An off-centre donor in a parabolic dot and a magnetic field

The confinement has ω_x = 2, ω_y = 2 and ω_z = 2, and B = 1 lies along z. In effective atomic units and without spin, H = ½(p + A)² + 2x² + 2y² + 2(z − 1)² − 1/r, with A = (−½y, ½x, 0). Enclose E, the lowest level with L_z = m = −2, in the 3D continuum.

Bounds, including intermediate ones, are rounded outwards (lower ones down, upper ones up). Gaps and percentages come from the printed numbers.

In this sector H = H₀ − 1/r with H₀ = ½p² + 2.125ρ² + 2z² − 4z + 1, where ρ² = x² + y². Its transverse frequency is 2.0616. Its spectrum in the sector starts at E₀ = 3·2.0616 + 0.5·2 − 1 ≈ 6.185.

Dropping the harmonic terms leaves the Coulomb level n = 3, so E ≥ −1/18 − 1. By the diamagnetic inequality, 0.185(p + A)² − 1/r ≥ −0.5/0.37. The rest of H is at least 5.0189, so E ≥ 3.6675. The tangent 2.125ρ² ≥ 4.0594 − 1.93875/ρ² turns |m| = 2 into 0.35 and n into 1.35, so dropping the well in z, E ≥ 2.7850. Giving 0.06p² to the attraction puts its level n = 3 at −(1/18)/0.12. Then H₀ − 0.06p² starts at 7.1847·√0.88 − 1 ≥ 5.7398. Together, E ≥ 5.2768. From above, the trial function r² e^(−λr) with nℓ = 3d has ⟨H⟩ = 0.5λ² − (1/3)λ + 1 + 29.5/λ², and λ = 2.9 gives E ≤ 7.7461.

To prove E ≥ ε, show that H − ε has no negative eigenvalue. For a share t of the kinetic energy, write H − ε = [t(p² + λ²)/2 − 1/r] + W. The bracket is diagonal in the Sturmians, which are Coulomb functions with the common exponent λ and ⟨1/r⟩ = 1. Its entries are tλn − 1, with n = radial nodes + ℓ + 1, so only the first few are negative. If W ≥ 0, then W ≥ WP(PWP)⁻¹PW for any projector P (Aronszajn), and with P on a few Sturmians that leaves a finite matrix. For one function φ, with w = ⟨s, Wφ⟩ on each Sturmian s, the determinant changes sign, so that one negative eigenvalue is lifted, if ⟨φ, Wφ⟩ + Σw²/(tλn − 1) < 0. Sturmians left out of a table have w = 0.

Take t = 0.08, λ = 3.5 and ε = 5.401. Then H₀ − 0.04p² starts at 7.18466·√0.92 − 1 ≥ 5.8912. That is at least ε + tλ²/2 = 5.891, so W ≥ 0. For the single Sturmian φ with nℓ = 3d,
  Wφ = [9.66/r − 10.526 + 2.125ρ² + 2z² − 4z]φ.
The table has each operator's element between s and φ at λ = 1. By scaling, w is their sum with the weights −10.526/3.5 ≈ −3.0074, 2.125/3.5³ ≈ 0.049563, 2/3.5³ ≈ 0.046647 and −4/3.5² ≈ −0.32653, plus 9.66 for s = φ.
s (nℓ) | overlap | ρ² | z² | z | w | tλn − 1 | w²/(tλn − 1)
3d | 3 | 36 | 6 | 0 | 2.702 | −0.16 | −45.63
4d | −√6/2 | −18√6 | −3√6 | 0 | 1.155 | 0.12 | 11.12
4f | 0 | 0 | 0 | 2√6 | −1.600 | 0.12 | 21.33
5d | 0 | 36√21/7 | 6√21/7 | 0 | 1.351 | 0.4 | 4.563
5f | 0 | 0 | 0 | −√3 | 0.5656 | 0.4 | 0.7998
5g | 0 | −30√7/7 | 30√7/7 | 0 | −0.03306 | 0.4 | 0.0027
6d | 0 | −9√14/7 | −3√14/14 | 0 | −0.2758 | 0.68 | 0.1119
6g | 0 | 3√70/7 | −3√70/7 | 0 | 0.01046 | 0.68 | 1.6e-4
The last column and ⟨φ, Wφ⟩ = 2.702 add up to −5.0 < 0. That lifts the bracket's only negative entry, so E ≥ 5.401.

Now P takes all Sturmians with n ≤ N. The upper bound is Rayleigh–Ritz's in the same shells, with its own λ, and both are checked in interval arithmetic.
N | functions | λ | t | lower | upper | gap/binding | seconds, given λ
3 | 1 | 3.5 | 0.08 | 5.40 | 7.8 | 3.5 | 0.01
4 | 3 | 4 | 0.063 | 5.450 | 6.45 | 1.4 | 0.01
5 | 6 | 4.5 | 0.0517 | 5.473 | 5.88 | 0.59 | 0.02
7 | 15 | 4.5 | 0.0504 | 5.4904 | 5.543 | 0.076 | 0.02
9 | 28 | 4.5 | 0.0502 | 5.49359 | 5.4987 | 0.0074 | 0.03
12 | 55 | 5 | 0.04281 | 5.493988 | 5.49415 | 2.3e-4 | 0.06
16 | 105 | 8 | 0.01939 | 5.494002 | 5.4940446 | 6.2e-5 | 0.1
22 | 210 | 8 | 0.019 | 5.4940440683 | 5.4940440748 | 9.4e-9 | 0.09
With E₀ ≈ 6.18465843843, the binding energy obeys 0.6906143636 ≤ E₀ − E ≤ 0.6906143702, and relative gaps use its lower end. The earlier lower bounds fall short of the best upper one by 948% (free atom), 264% (diamagnetic inequality), 392% (tangent), 31% (shared kinetic energy) and 13% (one-function projection). For a host like InAs (mass 0.023, permittivity 15) the energy unit is 2.78 meV, so this level lies about 1.92 meV below E₀ at 0.553 T.

Keeping only the lowest angular momenta, at N = 16 and the same λ, with t searched afresh:
max ℓ | its weight in ψ at N = 22 (uncertified) | lower | upper
2 | 0.4313 | 5.04 | 7.4
3 | 0.3751 | 5.29 | 6.12
4 | 0.1484 | 5.440 | 5.69
5 | 0.0372 | 5.4913 | 5.541
6 | 0.0068 | 5.49372 | 5.5030

The best Ritz function's moments (uncertified), with the first trial's in brackets, are ⟨1/r⟩ ≈ 0.706 (0.967), ⟨ρ²⟩ ≈ 1.40 (1.43), ⟨z²⟩ ≈ 1.11 (0.238) and ⟨z⟩ ≈ 0.928 (0).

Other levels, bounded the same way:
sector | level | lower | upper | level − E ≥ | ≤
m = 0 | 1 | 1.97068 | 1.97070 | −3.52337 | −3.52334
m = −1 | 1 | 3.81514 | 3.81516 | −1.67891 | −1.67888
m = −3 | 1 | 7.12919 | 7.12923 | 1.63514 | 1.63519

The sector's lowest level of H + gz is concave in g, and its slope is the mean ⟨z⟩. So the chords between lower bounds at ±g and E ≤ 5.4940440748 enclose that mean.
g | lower at g | lower at −g | mean ≥ | ≤
1 | 6.2989916031 | 4.4394437151 | 0.80 | 1.06
0.1 | 5.5856460524 | 5.3999427723 | 0.916 | 0.942
0.01 | 5.5033166088 | 5.4847465343 | 0.9272 | 0.9298